From DQ towards DQG, one inequality at a time: the cyclohexadienyl radical (C₆H₇), (5e, 5o)

The model geometry is C2v, with these bond lengths in Å: C1–C2, C1–C6 1.40; C2–C3, C5–C6 1.36; C3–C4, C4–C5 1.49; C1–H1 1.08; C2–H2, C6–H7 1.08; C3–H3, C5–H6 1.08; C4–H4, C4–H5 1.10. Angles: C5–C4–C3 113°, C2–C3–C4 122°, H4–C4–C3 110°, H3–C3–C4 117°, H2–C2–C3 120°. Dihedrals: C5–C4–C3–C2 0°, C1–C2–C3–C4 0°, H4–C4–C3–C2 about 123°, H3–C3–C4–C5 180°, H2–C2–C3–C4 180°, H1–C1–C2–C3 180°. H is the Coulomb Hamiltonian of 5 electrons in the 5 natural orbitals of a ²B₁ CASSCF/6-31G solution, with 19 inner orbitals (11 a₁, 1 b₁, 7 b₂) kept full. This finite model is defined by its integrals in double precision, and its lower bounds say nothing about the continuum.

Orbitals (C2v labels; main atomic weights):
1 (b₁): π(C–C); C2/C6 2p 51%, C1 2p 27%
2 (a₂): π(C2–C3, C5–C6); C3/C5 2p 50%, C2/C6 2p 50%
3 (b₁): nonbonding; C3/C5 2p 48%, C1 2p 46%
4 (a₂): π*(C2–C3, C5–C6); C2/C6 2p 50%, C3/C5 2p 49%
5 (b₁): π*(C–C); C2/C6 2p 49%, C1 2p 26%

The determinant Φ with occupations |22100⟩ and unpaired spins up lies at −231.1329 hartree. E is H's lowest doublet eigenvalue, in millihartree (mEh) from there, and −E will be called the correlation energy. Starting from the DQ lower bound, how much does each short violated inequality of type G buy?

Energy bounds are rounded outwards (lower ones down, upper ones up). The gaps and percentages that follow come from the printed numbers.

⟨H⟩ is linear in the one- and two-electron density matrices (the moments), so its minimum under conditions that every state obeys is a lower bound, here certified in interval arithmetic. The minimizing moments are called the optimum. With annihilators a, occupations n = a†a and their total N, ⟨B†B⟩ ≥ 0 for any linear combination B of monomials aa (D), a†a† (Q) or a†a (G). With S_z = S = 1/2, the sum rules are ⟨X(N↑ − 3)⟩ = ⟨X(N↓ − 2)⟩ = ⟨XS₊⟩ = 0 for X = 1 or a†a.

Full CI (39 ²B₁ functions) gives a state Ψ with the leading weights |22100⟩ 0.866, |21110⟩ 0.044, |12101⟩ 0.024, |11111⟩ 0.020, |20120⟩ 0.019, |02102⟩ 0.0041 and occupations 1.929, 1.874, 1.000, 0.127, 0.070. Ψ proves E ≤ −72.63 and is numerically exact, so a lower bound's gap to that is its own slack. DQ gives E ≥ −114.5, a gap of 58% of the correlation energy, and DQG gives E ≥ −75.27 (3.6%, in 0.2 s). Each step below finds a few monomials that expose a violation in the last optimum, imposes the condition on all their combinations (a small block of its matrix), and minimizes again. Progress is given as a share of the way from DQ to DQG. Moments are uncertified, and those of the DQ optimum include the occupations 1.825, 1.717, 1.000, 0.283, 0.175.

Step 1. The optimum violates G on orbitals 1 [π(C–C)], 2 [π(C2–C3, C5–C6)], 3 [nonbonding] and 4 [π*(C2–C3, C5–C6)]. Take B₁ = a†₄↓a₂↓, B₂ = a†₁↓a₃↓ and B₃ = a†₂↑a₄↑.
rounded mean of | Ψ | DQ
B₁†B₁ = n₂↓(1−n₄↓) = n₂↓ − n₂↓n₄↓ | 0.910 | 0.802
B₂†B₂ = (1−n₁↓)n₃↓ = n₃↓ − n₁↓n₃↓ | 0.022 | 0.096
B₃†B₃ = (1−n₂↑)n₄↑ = n₄↑ − n₂↑n₄↑ | 0.037 | 0.084
B₁†B₂ = a†₂↓a₄↓a†₁↓a₃↓ = a†₁↓a†₂↓a₄↓a₃↓ | −0.030 | −0.242
B₁†B₃ = a†₂↓a₄↓a†₂↑a₄↑ = a†₂↑a†₂↓a₄↓a₄↑ | −0.137 | −0.295
B₂†B₃ = a†₃↓a₁↓a†₂↑a₄↑ = −a†₂↑a†₃↓a₄↑a₁↓ | 0.009 | −0.013
For B = B₁ + 2B₂ + 2B₃, the last column gives ⟨B†B⟩ = 0.802 + 4×0.096 + 4×0.084 − 4×0.242 − 4×0.295 − 8×0.013 = −0.730, against 0.550 in Ψ. Then E ≥ −110.8, up by 3.7, and 9.4% of the way.

Step 2. The optimum violates G on orbitals 2 [π(C2–C3, C5–C6)], 3 [nonbonding], 4 [π*(C2–C3, C5–C6)] and 5 [π*(C–C)]. Take B₁ = a†₄↑a₂↑, B₂ = a†₃↑a₅↑ and B₃ = a†₂↓a₄↓.
rounded mean of | Ψ | after step 1
B₁†B₁ = n₂↑(1−n₄↑) = n₂↑ − n₂↑n₄↑ | 0.911 | 0.814
B₂†B₂ = (1−n₃↑)n₅↑ = n₅↑ − n₃↑n₅↑ | 0.022 | 0.100
B₃†B₃ = (1−n₂↓)n₄↓ = n₄↓ − n₂↓n₄↓ | 0.037 | 0.078
B₁†B₂ = a†₂↑a₄↑a†₃↑a₅↑ = a†₂↑a†₃↑a₅↑a₄↑ | 0.029 | 0.237
B₁†B₃ = a†₂↑a₄↑a†₂↓a₄↓ = a†₂↑a†₂↓a₄↓a₄↑ | −0.137 | −0.191
B₂†B₃ = a†₅↑a₃↑a†₂↓a₄↓ = −a†₂↓a†₅↑a₄↓a₃↑ | −0.009 | 0.047
For B = B₁ − 2B₂ + 2B₃, the last column gives ⟨B†B⟩ = 0.814 + 4×0.100 + 4×0.078 − 4×0.237 − 4×0.191 − 8×0.047 = −0.562, against 0.555 in Ψ. Then E ≥ −109.1, up by 1.7, and 14% of the way.

Step 3. The optimum violates G on orbitals 1 [π(C–C)], 3 [nonbonding] and 5 [π*(C–C)]. Take B₁ = a†₁↑a₃↑ and B₂ = a†₃↓a₅↓.
rounded mean of | Ψ | after step 2
B₁†B₁ = (1−n₁↑)n₃↑ = n₃↑ − n₁↑n₃↑ | 0.024 | 0.024
B₂†B₂ = (1−n₃↓)n₅↓ = n₅↓ − n₃↓n₅↓ | 0.023 | 0.024
B₁†B₂ = a†₃↑a₁↑a†₃↓a₅↓ = a†₃↑a†₃↓a₅↓a₁↑ | 0.000 | 0.063
In the last column the cross term's size exceeds the Cauchy–Schwarz limit √(0.024×0.024) = 0.024. For B = B₁ − B₂, ⟨B†B⟩ = 0.024 + 0.024 − 2×0.063 = −0.078, against 0.047 in Ψ. Then E ≥ −108.7, up by 0.4, and 15% of the way.

Step 4. The optimum violates G on orbitals 1 [π(C–C)], 2 [π(C2–C3, C5–C6)], 3 [nonbonding] and 4 [π*(C2–C3, C5–C6)]. Take B₁ = a†₃↑a₂↓ and B₂ = a†₁↑a₄↓.
rounded mean of | Ψ | after step 3
B₁†B₁ = n₂↓(1−n₃↑) = n₂↓ − n₂↓n₃↑ | 0.019 | 0.026
B₂†B₂ = (1−n₁↑)n₄↓ = n₄↓ − n₁↑n₄↓ | 0.009 | 0.023
B₁†B₂ = a†₂↓a₃↑a†₁↑a₄↓ = −a†₁↑a†₂↓a₄↓a₃↑ | 0.002 | 0.043
In the last column the cross term's size exceeds the Cauchy–Schwarz limit √(0.026×0.023) = 0.024. For B = B₁ − B₂, ⟨B†B⟩ = 0.026 + 0.023 − 2×0.043 = −0.037, against 0.024 in Ψ. Then E ≥ −108.6, up by 0.1, and 15% of the way.

Step 5. The optimum violates G on orbitals 1 [π(C–C)], 2 [π(C2–C3, C5–C6)], 3 [nonbonding], 4 [π*(C2–C3, C5–C6)] and 5 [π*(C–C)]. Take B₁ = a†₄↓a₂↓, B₂ = a†₁↓a₃↓ and B₃ = a†₃↑a₅↑.
rounded mean of | Ψ | after step 4
B₁†B₁ = n₂↓(1−n₄↓) = n₂↓ − n₂↓n₄↓ | 0.910 | 0.851
B₂†B₂ = (1−n₁↓)n₃↓ = n₃↓ − n₁↓n₃↓ | 0.022 | 0.083
B₃†B₃ = (1−n₃↑)n₅↑ = n₅↑ − n₃↑n₅↑ | 0.022 | 0.081
B₁†B₂ = a†₂↓a₄↓a†₁↓a₃↓ = a†₁↓a†₂↓a₄↓a₃↓ | −0.030 | −0.205
B₁†B₃ = a†₂↓a₄↓a†₃↑a₅↑ = a†₂↓a†₃↑a₅↑a₄↓ | 0.050 | 0.168
B₂†B₃ = a†₃↓a₁↓a†₃↑a₅↑ = −a†₃↑a†₃↓a₅↑a₁↓ | −0.003 | 0.029
For B = B₁ + 2B₂ − 2B₃, the last column gives ⟨B†B⟩ = 0.851 + 4×0.083 + 4×0.081 − 4×0.205 − 4×0.168 − 8×0.029 = −0.217, against 0.790 in Ψ. Then E ≥ −108.4, up by 0.2, and 16% of the way.

Step 6. The optimum violates G on orbitals 1 [π(C–C)] and 2 [π(C2–C3, C5–C6)]. For B = a†₂↑a₁↓, B†B = n₁↓(1−n₂↑) = n₁↓ − n₁↓n₂↑ has the mean 0.033 in Ψ, but −0.015 in that optimum. Then E ≥ −108.3, up by 0.1, and 16% of the way.

Step 7. The optimum violates G on orbitals 1 [π(C–C)], 2 [π(C2–C3, C5–C6)], 4 [π*(C2–C3, C5–C6)] and 5 [π*(C–C)]. Take B₁ = a†₁↑a₂↓ and B₂ = a†₅↑a₄↓.
rounded mean of | Ψ | after step 6
B₁†B₁ = (1−n₁↑)n₂↓ = n₂↓ − n₁↑n₂↓ | 0.013 | 0.002
B₂†B₂ = n₄↓(1−n₅↑) = n₄↓ − n₄↓n₅↑ | 0.034 | −0.003
B₁†B₂ = a†₂↓a₁↑a†₅↑a₄↓ = a†₂↓a†₅↑a₄↓a₁↑ | 0.009 | 0.023
The last column's −0.003 for B₂ is already impossible, and the cross term makes it worse. For B = B₁ − B₂, ⟨B†B⟩ = 0.002 − 0.003 − 2×0.023 = −0.047, against 0.029 in Ψ. Then E ≥ −108.1, up by 0.2, and 16% of the way.

Step 8. The optimum violates G on orbitals 2 [π(C2–C3, C5–C6)], 3 [nonbonding], 4 [π*(C2–C3, C5–C6)] and 5 [π*(C–C)]. Take B₁ = a†₄↑a₃↓, B₂ = a†₂↑a₅↓ and B₃ = a†₅↑a₄↓.
rounded mean of | Ψ | after step 7
B₁†B₁ = n₃↓(1−n₄↑) = n₃↓ − n₃↓n₄↑ | 0.020 | 0.041
B₂†B₂ = (1−n₂↑)n₅↓ = n₅↓ − n₂↑n₅↓ | 0.008 | 0.028
B₃†B₃ = n₄↓(1−n₅↑) = n₄↓ − n₄↓n₅↑ | 0.034 | 0.010
B₁†B₂ = a†₃↓a₄↑a†₂↑a₅↓ = −a†₂↑a†₃↓a₅↓a₄↑ | −0.002 | −0.030
B₁†B₃ = a†₃↓a₄↑a†₅↑a₄↓ = a†₃↓a†₅↑a₄↓a₄↑ | −0.011 | 0.021
B₂†B₃ = a†₅↓a₂↑a†₅↑a₄↓ = −a†₅↑a†₅↓a₄↓a₂↑ | 0.005 | 0.023
For B = B₁ + B₂ − B₃, the last column gives ⟨B†B⟩ = 0.041 + 0.028 + 0.010 − 2×0.030 − 2×0.021 − 2×0.023 = −0.069, against 0.070 in Ψ. Then E ≥ −107.7, up by 0.4, and 17% of the way.

Step 9. The optimum violates G on orbitals 1 [π(C–C)] and 2 [π(C2–C3, C5–C6)]. Take B₁ = a†₁↑a₂↓ and B₂ = a†₂↑a₁↓.
rounded mean of | Ψ | after step 8
B₁†B₁ = (1−n₁↑)n₂↓ = n₂↓ − n₁↑n₂↓ | 0.013 | 0.010
B₂†B₂ = n₁↓(1−n₂↑) = n₁↓ − n₁↓n₂↑ | 0.033 | 0.000
B₁†B₂ = a†₂↓a₁↑a†₂↑a₁↓ = −a†₂↑a†₂↓a₁↓a₁↑ | −0.011 | −0.018
In the last column B₂ has a mean square of about zero, which by Cauchy–Schwarz leaves no room for such a cross term. For B = B₁ + B₂, ⟨B†B⟩ = 0.010 + 0.000 − 2×0.018 = −0.026, against 0.024 in Ψ. Then E ≥ −107.6, up by 0.1, and 18% of the way.

Step 10. The optimum violates G on orbitals 2 [π(C2–C3, C5–C6)] and 4 [π*(C2–C3, C5–C6)]. Take B₁ = a†₂↑a₂↓ and B₂ = a†₄↑a₄↓.
rounded mean of | Ψ | after step 9
B₁†B₁ = (1−n₂↑)n₂↓ = n₂↓ − n₂↑n₂↓ | 0.020 | 0.011
B₂†B₂ = (1−n₄↑)n₄↓ = n₄↓ − n₄↑n₄↓ | 0.020 | 0.004
B₁†B₂ = a†₂↓a₂↑a†₄↑a₄↓ = a†₂↓a†₄↑a₄↓a₂↑ | 0.006 | 0.025
In the last column the cross term's size exceeds the Cauchy–Schwarz limit √(0.011×0.004) = 0.007. For B = B₁ − B₂, ⟨B†B⟩ = 0.011 + 0.004 − 2×0.025 = −0.035, against 0.028 in Ψ. Then E ≥ −107.5, up by 0.1, and 18% of the way.

Some later steps, taken in the same way:
step | type | the block's lowest eigenvalue | E ≥ | of the way | gap over −E
15 | G | −0.014 | −106.4 | 21% | 46%
20 | G | −0.0083 | −106.1 | 21% | 46%
30 | G | −0.0036 | −105.7 | 22% | 46%
40 | G | −0.00078 | −105.6 | 23% | 45%

At step 10, withdrawing the block of step 1, 2, 3, 4, 5, 6, 7, 8, 9 or 10 would cost 1.7, 2.3, under 0.1, under 0.1, 0.1, under 0.1, 0.1, 0.5, 0.1 or 0.1 mEh. After step 40, the whole matrix still has an eigenvalue of −0.19 in G.